Klein–Gordon levels of a spinless particle in the Hulthén potential, from both sides

In the continuum in three dimensions (ħ = c = 1, unit mass), (E − V)²ψ = (1 − ∇²)ψ with V = −0.0225/(e^(0.05r) − 1). The less singular solution is taken at r = 0. Bound the lowest positive E for ℓ = 0, ℓ = 1 and ℓ = 2. Errors are relative to the binding energy 1 − E.

Bounds are rounded outwards (lower ones down, upper ones up). Errors come from the printed numbers.

In each sector, and for any φ(r), completing a square gives 1 − ∇² ≥ M = 1 + φ′ + (2ℓ + 2)φ/r − φ². A solution needs (E − V)² ≥ M somewhere, and V ≤ 0, so E ≥ inf L with L = V + √M. From above, a trial energy E < 1 is at or above the level once ⟨(E − V)²⟩ ≥ 1 + ⟨p²⟩ in some state, so any reduced radial function u gives E ≤ ⟨V⟩ + √(1 + ⟨p²⟩ − ⟨V²⟩ + ⟨V⟩²). From a simple start, and with coefficients from convex optimization, each step adds the term that does best and can be rounded and proved in interval arithmetic, with near ties going to the shorter formula. A few of the others, picked by rank, are compared with it, using unrounded and uncertified optima. The tables give L at a few radii, the lower bound's error, and the time to round and prove it. Errors are measured from the middle of a validated node count's interval.

Take ℓ = 0. As V ≥ −0.45/r, N = ½ + √(0.25 − 0.2025) ≈ 0.717945 gives E ≥ N/√(N² + 0.2025) ≥ 0.847 (8.0%).
1. With φ = 0.29/r + 0.522, M = 0.2059/r² + 0.74124/r + 0.727516 and L ≥ 0.8527, tightest at r ≈ 0.42 and ∞.
2. Adding r/(5 + r) removes 81% of the error. That gain would be 95% as large with e^(−0.2r) and 38% with e^(−r). With φ = 0.2821/r + 0.534 − 0.0193r/(5 + r), M = 0.20251959/r² + 0.7667172/r + 0.714844 − 0.04701094/(5 + r) + 0.0206124r/(5 + r) + 0.0193r/(5 + r)² − 0.00037249r²/(5 + r)² and L ≥ 0.8573, tightest at r ≈ 1.1 and ∞.
3. Adding r/(25 + r²) removes 92% of the error. That gain would be 99.6% as large with r e^(−0.2r) and 40% with r/(0.5 + r). With φ = 0.28206/r + 0.5314 − 0.0183r/(5 + r) + 0.0633r/(25 + r²), φ′ + 2φ/r = 0.28206/r² + 1.0628/r − 0.0183(15 + 2r)/(5 + r)² + 0.0633(75 + r²)/(25 + r²)² and L ≥ 0.858288, tightest at r ≈ 0.67 and 3.0.
A node count gives 0.85837619 < E < 0.85837620.
step | L(0.1) | L(0.66) | L(1.7) | L(3.4) | L(7) | error | time
1 | 0.8713 | 0.8536 | 0.8576 | 0.8601 | 0.8615 | 4.0% | 60 ms
2 | 0.8615 | 0.8578 | 0.8576 | 0.8591 | 0.8614 | 0.76% | 0.2 s
3 | 0.858735 | 0.858290 | 0.858345 | 0.858304 | 0.85946 | 0.062% | 0.3 s
u = r e^(−0.65r) has ⟨p²⟩ = 0.4225, ⟨V⟩ ≈ −0.2815 and ⟨V²⟩ ≈ 0.1647, so the root is about 1.1563 and E ≤ 0.875 (12%). u = r^0.72 e^(−0.532r) has ⟨p²⟩ ≈ 0.64323636, ⟨V⟩ ≈ −0.32146487 and ⟨V²⟩ ≈ 0.35454535, so the root is about 1.17984349 and E ≤ 0.8583787 (0.0018%). The Schrödinger level, near 0.9097 with its rest mass, is too high by about 36%.

Take ℓ = 1. As V ≥ −0.45/r, N = ½ + √(2.25 − 0.2025) ≈ 1.93091 gives E ≥ N/√(N² + 0.2025) ≥ 0.9739 (65%).
1. With φ = 0.3/r + 0.19, M = 0.81/r² + 0.646/r + 0.9639 and L ≥ 0.9815, tightest at r ≈ 5.5 and ∞.
2. Adding r/(50 + r) removes 93% of the error. That gain would be 98% as large with e^(−0.02r). With φ = 0.0691/r + 0.231 − 0.054r/(50 + r), M = 0.20252519/r² + 0.8920758/r + 0.946639 − 0.2625372/(50 + r) + 0.024948r/(50 + r) + 0.054r/(50 + r)² − 0.002916r²/(50 + r)² and L ≥ 0.98396, tightest at r ≈ 7.8.
3. Adding e^(−0.05r) removes 99.7% of the error. That gain would be 98% as large with r e^(−0.02r). With φ = 0.069092/r + 0.2518 − 0.08353r/(50 + r) − 0.025018e^(−0.05r), φ′ + 4φ/r = 0.207276/r² + 1.0072/r − 0.16706(125 + 2r)/(50 + r)² + 0.0012509(r − 80)e^(−0.05r)/r and L ≥ 0.98415398, tightest at r ≈ 5.7 and 15.
A node count gives 0.984154479 < E < 0.984154480.
step | L(3) | L(5.9) | L(10) | L(16) | L(30) | error | time
1 | 0.9876 | 0.9816 | 0.9835 | 0.9854 | 0.9867 | 17% | 40 ms
2 | 0.98480 | 0.98403 | 0.98400 | 0.98428 | 0.98476 | 1.2% | 0.2 s
3 | 0.98415719 | 0.98415401 | 0.98415430 | 0.98415400 | 0.98416107 | 0.0032% | 0.3 s
u = r² e^(−0.23r) has ⟨p²⟩ = 0.0529, ⟨V⟩ ≈ −0.0415108 and ⟨V²⟩ ≈ 0.0025953, so the root is about 1.0256841 and E ≤ 0.984174 (0.12%). u = r^1.92 e^(−0.221r) has ⟨p²⟩ ≈ 0.05302573, ⟨V⟩ ≈ −0.04156489 and ⟨V²⟩ ≈ 0.00265095, so the root is about 1.02572044 and E ≤ 0.9841556 (0.0071%).

Take ℓ = 2. As V ≥ −0.45/r, N = ½ + √(6.25 − 0.2025) ≈ 2.95917 gives E ≥ N/√(N² + 0.2025) ≥ 0.98863 (389%).
1. With φ = 1.1/r + 0.085, M = 4.29/r² + 0.323/r + 0.992775 and L ≥ 0.99638, tightest at r ≈ 16 and ∞.
2. Adding e^(−0.01r) removes 98% of the error. That gain would be 97% as large with r/(100 + r). With φ = 0.041/r + 0.0685 + 0.0845e^(−0.01r), M = 0.203319/r² + 0.405383/r + 0.99530775 + 0.500071e^(−0.01r)/r − 0.0124215e^(−0.01r) − 0.00714025e^(−0.02r) and L ≥ 0.997647, tightest at r ≈ 21.
3. Adding e^(−0.05r) removes 99% of the error. That gain would be 99.9% as large with 1/(50 + r). With φ = 0.043/r + 0.0651 + 0.091117e^(−0.01r) − 0.006772e^(−0.05r), φ′ + 6φ/r = 0.215/r² + 0.3906/r + 0.00091117(600/r − 1)e^(−0.01r) + 0.0003386(r − 120)e^(−0.05r)/r and L ≥ 0.99767636, tightest at r ≈ 23 and 47.
A node count gives 0.997676671 < E < 0.997676672.
step | L(8) | L(16) | L(25) | L(37) | L(60) | error | time
1 | 1.00315 | 0.99639 | 0.99723 | 0.99812 | 0.99850 | 56% | 60 ms
2 | 0.997952 | 0.997663 | 0.997654 | 0.997681 | 0.997684 | 1.3% | 0.1 s
3 | 0.99767674 | 0.99767669 | 0.99767639 | 0.99767660 | 0.99767869 | 0.013% | 0.2 s
u = r³ e^(−0.14r) has ⟨p²⟩ = 0.0196, ⟨V⟩ ≈ −0.01201075 and ⟨V²⟩ ≈ 0.00022016, so the root is about 1.00971486 and E ≤ 0.997705 (1.2%). u = r^2.74 e^(−0.124r) has ⟨p²⟩ ≈ 0.01846343, ⟨V⟩ ≈ −0.01146818 and ⟨V²⟩ ≈ 0.00021078, so the root is about 1.00915022 and E ≤ 0.9976821 (0.23%).

Without the node counts, the best bounds above put the steps from one of these levels to the next between 0.125775 and 0.125868, and between 0.0135207 and 0.0135282.